Completing the square for HeH₈⁹⁺ as a centred square antiprism

Nucleus 1 (charge 2) is at (0,0,0); nuclei 2–5 (charge 1) are at height z = 1.2, 1.05 from the z axis, at azimuths 0°, 90°, 180° and 270°; nuclei 6–9 (charge 1) are at height z = −1.2, 1.05 from the z axis, at azimuths 45°, 135°, 225° and 315°. They are held fixed. An electron in ℝ³, at distances r₁, …, r₉ from them, has H = −½Δ − 2/r₁ − 1/r₂ − … − 1/r₉ in atomic units. We bound its ground energy E from below by an inequality that holds point by point.

Bounds are rounded outwards (lower ones down, upper ones up), and the proved floor on W also leaves a small margin. Gaps, and the percentages of them closed, come from the printed numbers.

For any real vector field F, ‖∇ψ + Fψ‖² ≥ 0 shows that E is at least the infimum of W = V + ½div F − ½|F|², V being H's potential. With unit vectors uᵢ pointing away from the nuclei, div uᵢ = 2/rᵢ. So F = 2u₁ + u₂ + u₃ + u₄ + u₅ + u₆ + u₇ + u₈ + u₉ cancels V exactly, but reaches |F| = 10 far away and proves only E ≥ −50.

The point group D₄d makes the sites within {2–9} equivalent. The distances are
site | to 1 | to 2–9
1 | – | 1.59 (×8)
2 | 1.59 | 1.48 (×2), 2.1, 2.53 (×2), 3.09 (×2)

Keep those cusps but let F = Σ fᵢuᵢ weaken with tᵢ = rᵢ/(rᵢ + 2). Then V + ½div F = Σ [(fᵢ − Zᵢ)/rᵢ + ½uᵢ·∇fᵢ], Zᵢ being the charges. Tuning the coefficients, and then searching among round ones nearby, gives
f₁ = 2 + 1.8t₁² + 5.7t₁(t₂+t₃+t₄+t₅+t₆+t₇+t₈+t₉),
f₂ = 1 − 3.4t₂ − 4.8t₂² + 3.2t₂t₁ − 1.1t₂t₄ − 1.4t₂(t₆+t₉) + 1.1t₂(t₇+t₈),
and the others by symmetry. Far away every t is 1, so Σ fᵢ = 49.4 + 8×(−5.7) = 3.8 and W = −7.22. At some nearer points, in floating point, with W from the two rounded columns before it:
point | all tᵢ | all fᵢ | V + ½div F | ½F² | W
midway 2–3 | 0.41 0.27 0.27 0.45 0.45 0.55 0.58 0.60 0.58 | 11.15 −0.12 −0.12 −1.25 −1.25 −1.81 −2.28 −2.74 −2.28 | −5.273 | 1.558 | −6.831
midway 1–2 | 0.29 0.29 0.40 0.46 0.40 0.49 0.54 0.54 0.49 | 8.00 −0.30 −1.04 −1.48 −1.04 −1.71 −2.26 −2.26 −1.71 | −5.648 | 1.280 | −6.928
midway 2–4 | 0.38 0.34 0.34 0.34 0.34 0.57 0.57 0.57 0.57 | 10.04 −0.57 −0.57 −0.57 −0.57 −2.26 −2.26 −2.26 −2.26 | −5.712 | 1.542 | −7.254
midway 2–6 | 0.33 0.39 0.45 0.54 0.51 0.39 0.51 0.54 0.45 | 9.20 −0.87 −1.37 −2.16 −1.89 −0.87 −1.89 −2.16 −1.37 | −4.834 | 2.254 | −7.088
midway 2–7 | 0.17 0.44 0.41 0.47 0.48 0.41 0.44 0.48 0.47 | 5.47 −1.47 −1.25 −1.74 −1.91 −1.25 −1.47 −1.91 −1.74 | −5.080 | 2.155 | −7.235
At a nucleus W stays finite, but can depend on the direction of approach: −6.39 at 1 and −6.37 ± 0.88 at 2. The lowest value that a search finds is −7.278, at the distances 0.55, 1.4, 1.4, 1.9, 1.9, 1.3, 1.7, 2.0, 1.7 from the nuclei. Points prove nothing between them, so interval arithmetic covers space, up to symmetry, with about 500000 boxes, and proves W ≥ −7.29 in all of them and beyond. Hence E ≥ −7.29.

W is concave in the coefficients, so tuning them is a convex problem. The proved floors below come from unrounded coefficients, tuned with a penalty on their size and a margin far away to spare boxes; the last column is the optimum without those, on sample points and uncertified. If ten million boxes give no proof, the penalty is raised, and the table counts only the last try. Gaps are measured from the top of −7.0230 ≤ E ≤ −7.0132, which 18 Sturmian shells give in 1.9 s.
terms in fᵢ | coefficients | E ≥ | gap/(−E) | boxes | time | optimum
tᵢ | 2 | −8.95 | 28% | 2000 | 0.2 s | −8.84
up to tᵢ² | 4 | −8.12 | 16% | 20000 | 0.5 s | −8.09
up to tᵢ⁴ | 8 | −7.35 | 4.8% | 400000 | 1.0 s | −7.28
up to tᵢ², tᵢtⱼ | 10 | −7.15 | 2.0% | 5000000 | 42 s | −7.10
up to tᵢ³, tᵢtⱼ | 12 | −7.15 | 2.0% | 2000000 | 23 s | −7.09
up to tᵢ⁴, tᵢtⱼ, tᵢ²tⱼ, tᵢtⱼ² | 26 | −7.038 | 0.35% | 6000000 | 52 s | −7.025
Row 5's own tuning proved only −7.22, so it shows the floor of an earlier field in its family.

From the optimum −8.09, two more powers of tᵢ close 75% of the gap, and the products tᵢtⱼ instead close 92%. In the second row, 67% of the optimum's Lagrange multipliers sit within 0.1 of {2–9}, where W swings over −7.23 ± 0.86 with the direction. With the products that swing is ± 0.13. Leaving out one product and its symmetric partners lowers the optimum −7.10 to −7.24 for t₁t₂ (1.59 apart) and −7.13 for t₂t₄ (2.1 apart), but widens the fourth row's optimal gap by under a fifth for t₂t₃ (1.48 apart), t₂t₆ (2.53 apart) or t₂t₇ (3.09 apart).